Ground-state bootstrap of a triangle of double wells

On the whole of ℝ³, with ħ = 1, H = ½(p_x² + p_y² + p_z²) + V and
  V = −(x² + y² + z²) + 0.5(x⁴ + y⁴ + z⁴) + [(x² − y²)² + (y² − z²)²] + (x − z)².
Bound the ground energy E₀ on both sides.

Bounds, including derived ones, are rounded outwards (lower ones down, upper ones up). Widths and growth factors come from the printed numbers, and keep two significant digits.

Expanded, V = 1.5x⁴ − 2x²y² + 2.5y⁴ − 2y²z² + 1.5z⁴ − 2xz − y². The ground state is invariant under y → −y, (x, z) → (−x, −z) and (x, z) → (z, x). The partial derivatives of V are
  V_x = 6x³ − 4xy² − 2z
  V_y = −4x²y + 10y³ − 4yz² − 2y
  V_z = −4y²z + 6z³ − 2x
Stationarity, ⟨[H, O]⟩ = 0, gives
  O = xp_x: ⟨p_x²⟩ = 6⟨x⁴⟩ − 4⟨x²y²⟩ − 2⟨xz⟩
  O = yp_y: ⟨p_y²⟩ = −4⟨x²y²⟩ + 10⟨y⁴⟩ − 4⟨y²z²⟩ − 2⟨y²⟩
So E₀ = ⟨ε⟩, with ε = 4.5x⁴ − 6x²y² + 7.5y⁴ − 6y²z² + 4.5z⁴ − 4xz − 2y².

Every state has ⟨O†O⟩ ≥ 0, and the ground state also has ⟨O†[H, O]⟩ ≥ 0, as O cannot lower its energy. For O = ∂_x + W, with a polynomial W, these are ⟨P⟩ ≥ 0 and ⟨N⟩ ≥ 0, where
  P = xV_x + W² − W_x, N = ½V_xx − 2WV_x + 0.5|∇W|², and likewise in the other variables.

From below:
  O = ∂_x + 1.1x − 0.9z: P₁ = 6x⁴ − 4x²y² + 1.21x² − 3.98xz + 0.81z² − 1.1
  O = ∂_y + 0.5y: P₂ = −4x²y² + 10y⁴ − 4y²z² − 1.75y² − 0.5
  O = ∂_z − 0.9x + 1.1z: P₃ = −4y²z² + 6z⁴ + 0.81x² − 3.98xz + 1.21z² − 1.1
  ε − 0.5P₁ − 0.5P₂ − 0.5P₃ = 1.5x⁴ − 2x²y² + 2.5y⁴ − 2y²z² + 1.5z⁴ − 1.01x² − 0.02xz − 1.125y² − 1.01z² + 1.35
This equals −0.4 + Σ vᵀGv, where the positive pivots of G's Gaussian elimination show that it is a sum of squares:
  v = (z², y², x², 1), G = [1.5, −1, 0, −0.512; −1, 2.5, −1, −0.5625; 0, −1, 1.5, −0.512; −0.512, −0.5625, −0.512, 1.75], pivots ≈ 1.5, 1.8, 0.95, 0.072
  v = (z, x), G = [0.014, −0.01; −0.01, 0.014], pivots ≈ 0.014, 0.0069
Hence E₀ ≥ −0.4.

From above:
  O = ∂_x + 3.9x − 0.3z: N₄ = −46.8x⁴ + 3.6x³z + 31.2x²y² − 2.4xy²z + 9x² + 15.6xz − 2y² − 1.2z² + 7.65
  O = ∂_y + 5.3y: N₅ = 42.4x²y² − 106y⁴ + 42.4y²z² − 2x² + 36.2y² − 2z² + 13.045
  O = ∂_z − 0.3x + 3.9z: N₆ = −2.4xy²z + 3.6xz³ + 31.2y²z² − 46.8z⁴ − 1.2x² + 15.6xz − 2y² + 9z² + 7.65
  −ε − 0.12N₄ − 0.084N₅ − 0.12N₆ = 1.116x⁴ − 0.432x³z − 1.3056x²y² + 0.576xy²z − 0.432xz³ + 1.404y⁴ − 1.3056y²z² + 1.116z⁴ − 0.768x² + 0.256xz − 0.5608y² − 0.768z² − 2.93178
This equals −4.2 + vᵀGv:
  v = (z², y², xz, x², 1), G = [1.116, −0.6528, −0.216, −0.05, −0.384; −0.6528, 1.404, 0.288, −0.6528, −0.2804; −0.216, 0.288, 0.1, −0.216, 0.128; −0.05, −0.6528, −0.216, 1.116, −0.384; −0.384, −0.2804, 0.128, −0.384, 1.26822], pivots ≈ 1.1, 1.0, 0.033, 0.23, 0.059
Hence E₀ ≤ 4.2.

Give weight 1 to x, y and z and weight 2 to each momentum. Both conditions, for all O up to a total weight, and stationarity, for products of two such O, form a semidefinite program in the moments. Its least and greatest ⟨H⟩ bound E₀, and its duals are checked exactly. The width between the bounds is relative to the zero-point energy, E₀ − min V ≈ 3.30.

constraints | free moments | lower | upper | width | seconds
⟨V⟩ with position moments only | 9 | −1.5001 | none | — | 0.03
weight 2, without ⟨O†[H, O]⟩ ≥ 0 | 9 | −0.32 | none | — | 0.04
weight 2 (13 operators) | 9 | −0.32 | 4.12 | 1.3 | 0.06
weight 3 (32 operators) | 22 | 1.760 | 2.29 | 0.16 | 0.1
weight 4 (71 operators) | 43 | 1.7965 | 1.839 | 0.013 | 0.6
weight 5 (140 operators) | 81 | 1.797962 | 1.79847 | 1.5×10⁻⁴ | 2
weight 6 (259 operators) | 137 | 1.7979973 | 1.7980032 | 1.8×10⁻⁶ | 22

Trial states give E₀ ≤ 1.93 (Hartree product) and E₀ ≤ 1.7979985 (24 oscillator states a variable). The bootstrap's upper bound passes the first at weight 4.

With constraints left out at weight 5, each bound's distance from the opposite end of the best interval, [1.7979973, 1.7979985], grows by the factor in brackets:

restriction | lower | upper
no O above weight 2 mixes three variables | 1.79789 (×3.0) | 1.7996 (×3.4)
⟨O†O⟩ only without momenta | 1.7922 (×160) | 1.822 (×51)
⟨O†[H, O]⟩ ≥ 0 only to weight 4, stationarity kept | 1.7965 (×41) | 1.839 (×87)
⟨O†O⟩ only to weight 4 | 1.79784 (×4.3) | 1.8049 (×15)
no O of weight 5 acts on y | 1.79701 (×27) | 1.823 (×53)

The same constraints bound other means. The further columns are uncertified.

mean of | certified at weight 5 | a loose optimum at weight 2, without ⟨O†[H, O]⟩ ≥ 0 | Hartree product state
x² | [0.32984, 0.33002] | 1.06 | 0.28
y² | [0.32114, 0.32133] | 1.07 | 0.30
x²y² | [0.12388, 0.12403] | 1.13 | 0.084
xz | [0.11727, 0.11749] | 0.81 | 0 within 10⁻⁴
x⁴ | [0.27705, 0.27724] | 1.12 | 0.21
p_x² | [0.93215, 0.93246] | 0.57 | 0.92

The covariance of x² and y² is in [0.01783, 0.01811], so they are correlated. O = x + z − 0.1x³ − 0.06x²z + 0.1xy² − 0.06xz² + 0.1y²z − 0.1z³ has zero mean, ⟨O[H, O]⟩ ≤ 0.8386 and ⟨O²⟩ ≥ 0.7721, so E₁ − E₀ ≤ 1.087 (diagonalization gives 1.082). The variance of x is at least 0.329, so the dipole sum rule makes its polarizability at least 4 × 0.329² ≥ 0.432.